A quantum Hall bilayer at total filling 2/3 of the n = 2 Landau level, with softened Coulomb repulsion

Spin-polarized electrons, half in each of two infinite planes, are confined to the n = 2 Landau level, at total filling ν = 2/3, with no tunnelling. Lengths are in magnetic lengths ℓ, and energies in e²/ℓ. The Coulomb law is softened over a length 1.5. The pair potential is v(r) = 1/√(r² + 2.25), with transform v̂(k) = 2π exp(−1.5k)/k. The level's form factor is F = 1 − x + (1/8)x², with x = k². Between the layers it is v_o = v(√(r² + d²)), for separations d = 0.4, 1.5 and 4. We bound ε, the least interaction energy per particle less the uniform mean field, in this projected model.

Bounds are rounded outwards: lower ones and their terms down, and upper ones (the trial states' energies) up. Gaps and percentages come from the printed numbers.

A particle has on average aₘ ≥ 0 partners of relative angular momentum m in its own layer, and bₘ ≥ 0 in the other. The guiding centres Rⱼ have three nonnegative structure factors s = ⟨|Σⱼσⱼ exp(ik·Rⱼ)|²⟩/N, averaged over angles. In s₊, σ = 1 and the mean density's peak is removed; in s₋, σ = ±1 by layer; and in sₓ, σ flips the layer. With [f] = ∫s f exp(−x/2) dx, x = k² and Laguerre's Lₘ(x),

aₘ = 2/3 − 2(−1)ᵐ + ([Lₘ]₊ + [Lₘ]₋)/2, bₘ = 2/3 + ([Lₘ]₊ − [Lₘ]₋)/2, [Lₘ]ₓ = (−1)ᵐ(2 − bₘ).

The last relation holds because swapping a pair's labels is, by the statistics, swapping its positions. Likewise aₘ = 0 for even m. With U_± = F²(v̂ ± v̂_o)/(8π), ε = ε₀ + ([U₊]₊ + [U₋]₋)/2, where ε₀ = −½∫(U₊ + U₋) exp(−x/2) dx = −0.17421, rounded down. Since s ≥ 0, any W ≤ U has [W] ≤ [U], and any Y ≥ 0 has [Y] ≥ 0. A certificate is a W whose moment the constraints bound from below. Interval arithmetic proves each inequality for all x > 0.

d = 0.4.
W₊ = 0.0003267L₀ − 0.00000005L₁ + 0.0001608L₂ + 0.0000939L₃ + 0.00022015L₄ + 0.00009855L₅ + 0.0000189L₆ + 0.00000275L₇ = 0.0009217 − 0.00210925x + 0.00309015x²/2 − 0.00243425x³/6 + 0.00109265x⁴/24 − 0.0002697x⁵/120 + 0.00003815x⁶/720 − 0.00000275x⁷/5040 ≤ U₊
W₋ = 0.000186L₀ + 0.00000005L₁ + 0.0000684L₂ + 0.000094L₃ + 0.00010145L₄ + 0.00005965L₅ + 0.000019L₆ + 0.00000285L₇ = 0.0005314 − 0.00125685x + 0.00190045x²/2 − 0.00157605x³/6 + 0.00078445x⁴/24 − 0.0002335x⁵/120 + 0.00003895x⁶/720 − 0.00000285x⁷/5040 ≤ U₋
Y = 0.0000001L₀ − 0.0000001L₁ + 0.0000001L₂ − 0.0000001L₃ + 0.0000001L₄ + 0.0000001L₆ − 0.0000001L₇ = 0.0000001 − 0.0000001x − 0.0000002x²/2 + 0.0000012x³/6 − 0.0000019x⁴/24 + 0.0000015x⁵/120 − 0.0000006x⁶/720 + 0.0000001x⁷/5040 ≥ 0

x | 0.5 | 1.1 | 1.2 | 2 | 5 | 5.4 | 6.9 | 12.3
U₊ | 0.06784 | 0.00025 | 0.00003 | 0.01022 | 0.00565 | 0.00354 | 0.00001 | 0.03928
W₊ | 0.00021 | −0.00001 | 3×10⁻⁶ | 0.00030 | 0.00051 | 0.00033 | 0.00001 | 0.02332
U₋ | 0.00126 | 0.00001 | 1×10⁻⁶ | 0.00038 | 0.00033 | 0.00022 | 6×10⁻⁷ | 0.00360
W₋ | 0.00011 | −0.00001 | 7×10⁻⁷ | 0.00018 | 0.00032 | 0.00021 | −0.00012 | 0.00359
Y | 5×10⁻⁸ | 4×10⁻⁸ | 5×10⁻⁸ | 2×10⁻⁷ | 2×10⁻⁷ | 2×10⁻⁷ | 1×10⁻⁶ | 0.00002

So [W₊]₊ + [W₋]₋ − [Y]ₓ = 0.001498 − 0.0018434ν + 0.0001408b₀ + 0.0000925b₂ + 0.0001879a₃ + 0.0001188b₄ + 0.0001582a₅ + 0.0000389b₅ + 0.0000056a₇, and ε ≥ −0.17421 + 0.00013 = −0.17408.

d = 1.5.
W₊ = 0.0012745L₀ − 0.0000005L₁ + 0.0004905L₂ + 0.0006325L₃ + 0.0006775L₄ + 0.0003975L₅ + 0.000144L₆ + 0.00003L₇ = 0.003646 − 0.0086495x + 0.013218x²/2 − 0.0112475x³/6 + 0.005875x⁴/24 − 0.0018915x⁵/120 + 0.000354x⁶/720 − 0.00003x⁷/5040 ≤ U₊
W₋ = 0.0012305L₀ + 0.0000005L₁ + 0.0004455L₂ + 0.0006335L₃ + 0.0006635L₄ + 0.0003975L₅ + 0.000145L₆ + 0.000029L₇ = 0.003545 − 0.0085065x + 0.013086x²/2 − 0.0111775x³/6 + 0.005841x⁴/24 − 0.0018765x⁵/120 + 0.000348x⁶/720 − 0.000029x⁷/5040 ≤ U₋
Y = 0.000001L₀ − 0.000001L₁ + 0.000001L₂ − 0.000001L₃ + 0.000001L₄ + 0.000001L₆ − 0.000001L₇ = 0.000001 − 0.000001x − 0.000002x²/2 + 0.000012x³/6 − 0.000019x⁴/24 + 0.000015x⁵/120 − 0.000006x⁶/720 + 0.000001x⁷/5040 ≥ 0

x | 0.5 | 0.8 | 1.2 | 2 | 4.7 | 5.6 | 6.3 | 12.4
U₊ | 0.05681 | 0.00901 | 0.00003 | 0.00750 | 0.00496 | 0.00173 | 0.00032 | 0.02454
W₊ | 0.00075 | 0.00009 | 0.00001 | 0.00123 | 0.00266 | 0.00133 | 0.00031 | 0.02389
U₋ | 0.01228 | 0.00244 | 0.00001 | 0.00310 | 0.00291 | 0.00108 | 0.00021 | 0.01959
W₋ | 0.00071 | 0.00007 | 0.00001 | 0.00122 | 0.00250 | 0.00108 | −0.00002 | 0.01946
Y | 5×10⁻⁷ | 3×10⁻⁷ | 5×10⁻⁷ | 2×10⁻⁶ | 2×10⁻⁶ | 2×10⁻⁶ | 0.00001 | 0.00023

So [W₊]₊ + [W₋]₋ − [Y]ₓ = 0.005888 − 0.007292ν + 0.000045b₀ + 0.000046b₂ + 0.001266a₃ + 0.000015b₄ + 0.000795a₅ + 0.000059a₇ + 0.000002b₇, and ε ≥ −0.17421 + 0.00051 = −0.17370.

d = 4.
W₊ = 0.001524L₀ − 0.0000005L₁ + 0.000551L₂ + 0.000786L₃ + 0.000813L₄ + 0.000491L₅ + 0.0001865L₆ + 0.0000405L₇ = 0.0043915 − 0.010569x + 0.016345x²/2 − 0.0140955x³/6 + 0.007483x⁴/24 − 0.0024605x⁵/120 + 0.00047x⁶/720 − 0.0000405x⁷/5040 ≤ U₊
W₋ = 0.001525L₀ + 0.0000005L₁ + 0.000552L₂ + 0.000787L₃ + 0.000814L₄ + 0.000492L₅ + 0.0001875L₆ + 0.0000415L₇ = 0.0043995 − 0.010597x + 0.016401x²/2 − 0.0141655x³/6 + 0.007539x⁴/24 − 0.0024885x⁵/120 + 0.000478x⁶/720 − 0.0000415x⁷/5040 ≤ U₋
Y = 0.000002L₀ − 0.000001L₁ + 0.000001L₂ − 0.000001L₃ + 0.000001L₄ − 0.000001L₅ + 0.000001L₆ − 0.000001L₇ = 0.000001 + 0.000004x − 0.000012x²/2 + 0.000022x³/6 − 0.000024x⁴/24 + 0.000016x⁵/120 − 0.000006x⁶/720 + 0.000001x⁷/5040 ≥ 0

x | 0.5 | 1.2 | 1.4 | 2 | 4 | 5.7 | 5.8 | 6.2
U₊ | 0.03941 | 0.00002 | 0.00089 | 0.00540 | 0.00625 | 0.00119 | 0.00099 | 0.00037
W₊ | 0.00088 | 0.00002 | 0.00026 | 0.00152 | 0.00389 | 0.00118 | 0.00098 | 0.00024
U₋ | 0.02968 | 0.00002 | 0.00083 | 0.00519 | 0.00620 | 0.00119 | 0.00099 | 0.00037
W₋ | 0.00088 | 0.00001 | 0.00026 | 0.00152 | 0.00389 | 0.00118 | 0.00098 | 0.00024
Y | 2×10⁻⁶ | 2×10⁻⁶ | 2×10⁻⁶ | 2×10⁻⁶ | 0.00001 | 0.00001 | 0.00001 | 0.00001

So [W₊]₊ + [W₋]₋ − [Y]ₓ = 0.007012 − 0.008783ν + 0.000001b₀ + 0.001573a₃ + 0.000983a₅ + 0.000082a₇, and ε ≥ −0.17421 + 0.00057 = −0.17364.

Upper bounds come from Hartree–Fock states. In a coherent one every electron is in the layers' even superposition, and in a staggered one each layer has its own shifted copy of the pattern.

State | d = 0.4 | d = 1.5 | d = 4
coherent uniform occupation | −0.1152 | −0.1073 | −0.0902
coherent stripes | −0.1649 (period 6.3) | −0.1542 (period 6.3) | −0.1300 (period 6.4)
coherent triangular Wigner crystal | −0.1660 (of holes) | −0.1555 (of holes) | −0.1312 (of holes)
coherent triangular crystal of 2-particle bubbles | −0.1680 (of holes) | −0.1569 (of holes) | −0.1322 (of holes)
coherent triangular crystal of 3-particle bubbles | −0.1665 (of holes) | −0.1558 (of holes) | −0.1315 (of holes)
coherent triangular crystal of 4-particle bubbles | −0.1614 (of holes) | −0.1515 (of holes) | −0.1285 (of holes)
staggered stripes | −0.1634 (period 11.8) | −0.1585 (period 6.7) | −0.1581 (period 6.3)
staggered triangular Wigner crystal | −0.1613 | −0.1606 | −0.1601
staggered square Wigner crystal | −0.1622 | −0.1614 | −0.1607
staggered square crystal of 2-particle bubbles | −0.1634 | −0.1635 | −0.1636

Optimized lower bounds follow, first from the pair constraints up to a given m, and last with one group of them left out.

Constraints | d = 0.4 | d = 1.5 | d = 4 | Time
s ≥ 0 alone | −0.1743 | −0.1743 | −0.1743 | –
m ≤ 1 | −0.1743 | −0.1743 | −0.1743 | 0.2 s
m ≤ 3 | −0.1743 | −0.1743 | −0.1743 | 0.2 s
m ≤ 5 | −0.1741 | −0.1739 | −0.1739 | 0.2 s
m ≤ 7 | −0.1741 | −0.1737 | −0.1737 | 0.3 s
m ≤ 11 | −0.1741 | −0.1737 | −0.1736 | 0.5 s
m ≤ 15 | −0.1741 | −0.1737 | −0.1736 | 0.8 s
m ≤ 19 | −0.1741 | −0.1737 | −0.1736 | 1.0 s
m ≤ 19 without the statistics' zeros | −0.1741 | −0.1737 | −0.1736 | –
m ≤ 18 without aₘ ≥ 0 | −0.1741 | −0.1741 | −0.1741 | –
m ≤ 19 without bₘ ≥ 0 | −0.1742 | −0.1737 | −0.1736 | –
m ≤ 19 without sₓ ≥ 0 | −0.1741 | −0.1737 | −0.1736 | –

With gaps relative to the best trial energy:
At d = 0.4, −0.17408 ≤ ε ≤ −0.1680 (3.6%).
At d = 1.5, −0.1737 ≤ ε ≤ −0.1635 (6.2%).
At d = 4, −0.1736 ≤ ε ≤ −0.1636 (6.1%).

The first amplitudes at the relaxations' optima are uncertified, and 0 means under 0.0005.

m | 0 | 1 | 2 | 3 | 4 | 5 | 6 | 7
pseudopotential Vₘ in a layer | 0.325 | 0.290 | 0.268 | 0.249 | 0.232 | 0.215 | 0.200 | 0.187
d = 0.4, Vₘ across | 0.321 | 0.288 | 0.266 | 0.247 | 0.230 | 0.213 | 0.199 | 0.186
d = 0.4, aₘ | 0 | 1.28 | 0 | 0 | 0 | 0 | 0 | 2.22
d = 0.4, bₘ | 0 | 1.44 | 0 | 2.08 | 0 | 0 | 3.15 | 0
d = 1.5, Vₘ across | 0.282 | 0.258 | 0.240 | 0.225 | 0.211 | 0.198 | 0.186 | 0.176
d = 1.5, aₘ | 0 | 1.32 | 0 | 0 | 0 | 0 | 0 | 1.24
d = 1.5, bₘ | 0 | 1.42 | 0 | 1.85 | 0 | 1.44 | 1.67 | 0
d = 4, Vₘ across | 0.188 | 0.180 | 0.172 | 0.165 | 0.158 | 0.152 | 0.147 | 0.141
d = 4, aₘ | 0 | 1.33 | 0 | 0 | 0 | 0 | 0 | 1.14
d = 4, bₘ | 0 | 1.63 | 0 | 0.52 | 1.37 | 2.30 | 0.11 | 0.08